The size of the ground state of a Klapisch-type model potential, from energies alone

In the continuum in three dimensions, H = −½∇² + V(r) in atomic units, with V(r) = −(1 + 4e^(−4r) + 10r e^(−2r))/r. Without its wavefunction, bound the ground state's kinetic energy ⟨T⟩, ⟨r²⟩, ⟨1/r⟩, the probability P of r < 0.3, and the polarizability α, defined by the second-order shift −½αF² under a potential Fz. Each gap is relative to the middle of its interval.

Bounds are rounded outwards (lower ones down, upper ones up), and the least transition energy Δ is rounded down. Gaps and other percentages come from the printed numbers.

Validated node counts give −8.51785 < E < −8.51784 for the ground state, and put the lowest p level above −0.58075. So every dipole transition costs at least Δ = 7.93709. The Thomas–Reiche–Kuhn sum Σ(Eₙ − E)|⟨n|z|0⟩|² = 0.5 then gives ⟨r²⟩ ≤ 1.5/Δ ≤ 0.18899 and ⟨T⟩ ≥ 3Δ/4 ≥ 5.9528 (Bertlmann–Martin).

For any f, the ground-state energy E(δ) of H + δf is concave in δ, with slope ⟨f⟩ at 0. So ⟨f⟩ lies between (E(δ) − E)/δ and (E − E(−δ))/δ, which need only lower bounds on E(±δ) and the upper bound on E. A numerical wavefunction was used to choose the size of δ, but any δ gives valid bounds.

For f = T, which changes the mass:
δ | E(δ) above | lower | E(−δ) above | upper | gap
0.1 | −7.487 | 10.3 | −9.792 | 12.8 | 22%
0.02 | −8.29457 | 11.16 | −8.75074 | 11.65 | 4.3%
0.004 | −8.47245 | 11.34 | −8.56364 | 11.45 | 0.97%

For f = r², H − δf is unbounded below, which gives no upper bound:
δ | E(δ) above | lower
10 | −7.3572 | 0.116
2 | −8.25911 | 0.1293
0.4 | −8.46443 | 0.1335

For f = 1/r:
δ | E(δ) above | lower | E(−δ) above | upper | gap
0.2 | −7.5841 | 4.66 | −9.4938 | 4.88 | 4.6%
0.04 | −8.32773 | 4.752 | −8.70966 | 4.796 | 0.92%
0.008 | −8.47969 | 4.768 | −8.55608 | 4.780 | 0.25%

For P, f is 1 inside r = 0.3 and 0 outside:
δ | E(δ) above | lower | E(−δ) above | upper | gap
2 | −7.4831 | 0.517 | −9.6490 | 0.566 | 9.0%
0.4 | −8.30285 | 0.5374 | −8.73671 | 0.5472 | 1.8%
0.08 | −8.47454 | 0.5412 | −8.56132 | 0.5435 | 0.42%

From ⟨T⟩ ≤ 11.45, Heisenberg's inequality gives ⟨r²⟩ ≥ 1.125/⟨T⟩ ≥ 0.098253, and its Coulomb version gives ⟨1/r⟩ ≤ √(⟨T⟩/0.5) ≤ 4.7854. The first is exact for a Gaussian and the second for an exponential. At the uncertified true values, ⟨T⟩ ≈ 11.399, ⟨r²⟩ ≈ 0.13478 and ⟨1/r⟩ ≈ 4.7742, these two inequalities miss by 27% and at most 0.02%, while the sum rule misses ⟨r²⟩ by 40% and ⟨T⟩ by 48%.

Altogether 0.1335 ≤ ⟨r²⟩ ≤ 0.18899. Since α = 2Σ|⟨n|z|0⟩|²/(Eₙ − E), Cauchy–Schwarz with the sum rule gives α ≥ ⟨r²⟩²/2.25 ≥ 0.0079 (Kirkwood), and replacing each denominator by Δ gives α ≤ 2⟨r²⟩/(3Δ) ≤ 0.0159.

The same steps for other parameters, each with its own small δ:
- V = −(1 + 4e^(−4r) + 2r e^(−2r))/r has Δ = 4.0523 and 3.039 ≤ ⟨T⟩ ≤ 8.598, so 0.1308 ≤ ⟨r²⟩ ≤ 0.3702, which miss the uncertified 0.20223 by 35% and 83%. Concavity gives ⟨r²⟩ ≥ 0.2009, so 0.0179 ≤ α ≤ 0.0610.
- V = −(1 + 10e^(−4r) + 2r e^(−2r))/r has Δ = 30.876 and 23.15 ≤ ⟨T⟩ ≤ 53.43, so 0.02105 ≤ ⟨r²⟩ ≤ 0.04859, which miss the uncertified 0.029777 by 29% and 63%. Concavity gives ⟨r²⟩ ≥ 0.02961, so 0.000389 ≤ α ≤ 0.00105.
- V = −(1 + 10e^(−4r) + 10r e^(−2r))/r has Δ = 35.663 and 26.74 ≤ ⟨T⟩ ≤ 55.35, so 0.02032 ≤ ⟨r²⟩ ≤ 0.04207, which miss the uncertified 0.028307 by 28% and 49%. Concavity gives ⟨r²⟩ ≥ 0.02806, so 0.000349 ≤ α ≤ 0.000787.
- V = −(1 + 18e^(−4r) + 2r e^(−2r))/r has Δ = 116.81 and 87.60 ≤ ⟨T⟩ ≤ 172.5, so 0.006521 ≤ ⟨r²⟩ ≤ 0.01285, which miss the uncertified 0.0089379 by 27% and 44%. Concavity gives ⟨r²⟩ ≥ 0.008863, so 0.0000349 ≤ α ≤ 0.0000734.
- V = −(1 + 18e^(−4r) + 10r e^(−2r))/r has Δ = 119.7 and 89.77 ≤ ⟨T⟩ ≤ 173.6, so 0.006480 ≤ ⟨r²⟩ ≤ 0.01254, which miss the uncertified 0.0088517 by 27% and 42%. Concavity gives ⟨r²⟩ ≥ 0.008781, so 0.0000342 ≤ α ≤ 0.0000699.